Four electrons on a sphere

Four electrons move on a continuous sphere of radius R = 2 bohr. In units of R and ħ²/mR², and with angular momenta l, H = Σ½lᵢ² + ΣV over six pairs, with V = 2/r along the chord r. E is the lowest level of symmetry ¹P°.

Bounds are rounded outwards (lower ones down, upper ones up); a tiny safety margin can shift even round values. Gaps come from the printed numbers.

Shells l = 0, 1, 2, 3, … have energies 0, 1, 3, 6, … This symmetry first occurs in the configuration sp³, and has 1, 1, 2, 3, 1, 1, 3, … multiplets at kinetic energies 3, 4, 6, 7, 8, 9, 10, … So r ≤ 2 gives E ≥ 3 + 6 × 1 = 9.

In Legendre polynomials 1/r = ΣPₖ and r = 4/3 − (4/5)P₁ − (4/21)P₂ − … By exchange symmetry and angular momentum J, that state and the first of some other symmetries have these numbers of pairs.
pair | J | ⟨1/r⟩ = ⟨P₀⟩ + ⟨P₁⟩ + … | ⟨r⟩ | ¹P° | ³P° | ⁵S° | ³S°
sp, antisymmetric | 1 | 1 − 1/3 = 2/3 | 8/5 | 3/2 | 5/2 | 3 | 1
sp, symmetric | 1 | 1 + 1/3 = 4/3 | 16/15 | 3/2 | 1/2 | 0 | 2
p², antisymmetric | 1 | 1 + 0 − 1/5 = 4/5 | 48/35 | 3/2 | 3/2 | 3 | 3
p², symmetric | 0 | 1 + 0 + 2/5 = 7/5 | 44/35 | 2/3 | 2/3 | 0 | 0
p², symmetric | 2 | 1 + 0 + 1/25 = 26/25 | 232/175 | 5/6 | 5/6 | 0 | 0
For ¹P°, first order is 3 + 2 × (1.0000 + 2.0000 + 1.2000 + 0.9333 + 0.8667), so E ≤ 15.001. Bazley's V ≥ Π(ΠV⁻¹Π)⁻¹Π, with Π projecting on this configuration, puts 1/⟨r⟩ for ⟨1/r⟩, giving 3 + 2 × (0.9375 + 1.4063 + 1.0938 + 0.5303 + 0.6286) ≈ 12.193, but the untouched levels start at 4, so only that much is proved.

Projecting V + c on all products under a kinetic cut leaves the others above cut − 6c. For example 1/(V + 2.4) ≈ 0.246 − 0.0728P₁ − 0.0407P₂ − 0.0258P₃ − … Against Rayleigh–Ritz there, relative to the Coulomb shift 10.5:
cut | multiplets | c | lower | upper | gap | time
7 | 4 | 0 | 7.000 | 14.426 | 71% | 30 ms
11 | 12 | 0 | 11.000 | 13.807 | 27% | 70 ms
15 | 26 | 0.2 | 13.230 | 13.600 | 3.5% | 0.18 s
21 | 60 | 1.2 | 13.311 | 13.537 | 2.2% | 0.49 s
28 | 128 | 2.4 | 13.362 | 13.508 | 1.4% | 2.2 s
At the last cut c = 0 would give 13.328. Altogether 13.362 ≤ E ≤ 13.508. In the trial state's main configurations, the projected (and trial) state has weight 0.791 (0.764) in sp³, 0.078 (0.072) in s²pd, 0.053 (0.065) in spd², 0.044 (0.052) in p³d and 0.011 (0.015) in p²df, and its pairs average P₁ ≈ −0.116 (−0.120), P₂ ≈ −0.045 (−0.053) and P₃ ≈ −0.014 (−0.020).

The same method encloses those other symmetries' lowest levels.
symmetry | first in | first order | lowest level | against E
³P° | sp³ | 3 + 2 × (1.6667 + 0.6667 + 1.2000 + 0.9333 + 0.8667) ≈ 13.667 | [12.49, 12.63] | 0.732 to 1.018 below
⁵S° | sp³ | 3 + 2 × (2.0000 + 2.4000) ≈ 11.800 | [11.6020, 11.6119] | 1.7501 to 1.9060 below
³S° | sp³ | 3 + 2 × (0.6667 + 2.6667 + 2.4000) ≈ 14.467 | [13.11, 13.26] | 0.102 to 0.398 below